Seven quantum particles joined as a network of 14 bonds: bounds from springs

Seven distinguishable particles of mass 1, except that number 7 has mass 4, move in the one-dimensional continuum at zero total momentum. They are bonded along 12, 13, 15, 16, 17, 23, 24, 25, 26, 36, 45, 46, 56, 57, and H = Σpᵢ²/2mᵢ + Σ_bonds v(r), with ħ = 1. Bound the ground-state energy E for v = ln r and v = r.

Bounds are rounded outwards (lower ones down, upper ones up), and the constants in their formulas in the safe direction. Percentages come from the printed numbers.

If the kinetic energy is at least Σap², with each p conjugate to its bond, then E is at least the sum of the lowest levels e(a) of ap² + v. The naive split divides each particle's 1/2m equally among its bonds. Any springs kr²/2 on the bonds give a split that wastes nothing: if their ground state has ⟨r²⟩ = (1/2)D on a bond, then a = kD²/2 and p = Σₗ⟨rₗ·r⟩pₗ/⟨r²⟩ (optimized Hall–Post). In the tables D, a and e are rounded down in turn, and sums count each bond of a row. For k = 1 the normal modes' z = ω² solve (z − 6)(z² − 9z + 17)(2z³ − 23z² + 72z − 40) = 0, and are 0.704, 2.70, 4.54, 6, 6.26, 6.30, so Σω = ΣD ≈ 12.07.
bonds | naive a | D | a
12, 16, 25, 56 | 1/10 + 1/10 = 1/5 | 0.832238 | 0.346310
13, 45 | 1/10 + 1/6 = 4/15 | 0.931243 | 0.433606
15 | 1/10 + 1/10 = 1/5 | 0.832009 | 0.346119
17, 57 | 1/10 + 1/16 = 13/80 | 0.755256 | 0.285205
23, 24, 36, 46 | 1/10 + 1/6 = 4/15 | 0.930723 | 0.433122
26 | 1/10 + 1/10 = 1/5 | 0.816496 | 0.333332

For v = ln r, scaling gives e(a) ≥ −0.529838 + (ln a)/2. The best springs obey k ∝ 1/D, solved by iteration (0.06 s) and rounded.
bond | naive e | e at k = 1 | tuned k | D | a | e
12 (×4) | −1.3346 | −1.0601 | 0.85 | 0.91333 | 0.35452 | −1.0484
13 (×2) | −1.1908 | −0.9477 | 0.73 | 1.06662 | 0.41525 | −0.9693
15 | −1.3346 | −1.0604 | 0.87 | 0.89325 | 0.34708 | −1.0590
17 (×2) | −1.4384 | −1.1572 | 1 | 0.77583 | 0.30095 | −1.1303
23 (×4) | −1.1908 | −0.9483 | 0.72 | 1.07642 | 0.41712 | −0.9671
26 | −1.3346 | −1.0792 | 0.85 | 0.90909 | 0.35123 | −1.0530
Summing over bonds gives E ≥ −18.0292 (naive), −14.3830 (k = 1) and −14.3732 (tuned k). Parabolas α + 6.64 kr²/2 that touch v lie above it, so envelope theory gives Σα + (1/2)Σω ≤ −18.8041 + 5.4322 × √6.64, and E ≤ −4.8062. A Gaussian with variances sD has ⟨H⟩ ≤ 1.3581/s + 7 ln s − 9.2199, so E ≤ −13.6986 at s = 0.194. Write it as exp(−ρ²/4s). Any function of this hyperradius ρ sees at most −0.90540∇² + 14 ln ρ − 20.531 in 6 dimensions, the operator that reproduces those terms, so E ≤ −13.8788.
Thus −14.3732 ≤ E ≤ −13.8788. Relative to ⟨T⟩ = 7, the three splits fall short by 59%, 7.2% and 7.1%, and the envelope misses by 130%. Tuning the springs closes 2% of the gap left at k = 1.

For v = r, scaling gives e(a) ≥ 1.01879 a^(1/3). The best springs obey k ∝ 1/√D, solved by iteration (0.06 s) and rounded.
bond | naive e | e at k = 1 | tuned k | D | a | e
12 (×4) | 0.595 | 0.715439 | 0.94 | 0.862920 | 0.349976 | 0.717955
13 (×2) | 0.655 | 0.771110 | 0.88 | 0.982953 | 0.425126 | 0.766050
15 | 0.595 | 0.715308 | 0.94 | 0.856875 | 0.345090 | 0.714598
17 (×2) | 0.555 | 0.670610 | 1 | 0.763565 | 0.291515 | 0.675520
23 (×4) | 0.655 | 0.770823 | 0.88 | 0.984854 | 0.426772 | 0.767037
26 | 0.595 | 0.706388 | 0.95 | 0.849718 | 0.342959 | 0.713124
Summing over bonds gives E ≥ 8.610 (naive), 10.250184 (k = 1) and 10.250830 (tuned k). Parabolas α + 1.9 kr²/2 that touch v lie above it, so envelope theory gives Σα + (1/2)Σω ≤ 3.998 + 5.791 × √1.9, and E ≤ 11.981. A Gaussian with variances sD has ⟨H⟩ ≤ 1.4477/s + 10.583 √s, so E ≤ 10.306 at s = 0.421. Functions of its hyperradius see at most −0.96514∇² + 4.5035 ρ in 6 dimensions, so E ≤ 10.289.
Thus 10.250830 ≤ E ≤ 10.289. Relative to the best upper bound, the three splits fall short by 16%, 0.38% and 0.37%, and the envelope misses by 16%. Tuning the springs closes 2% of the gap left at k = 1.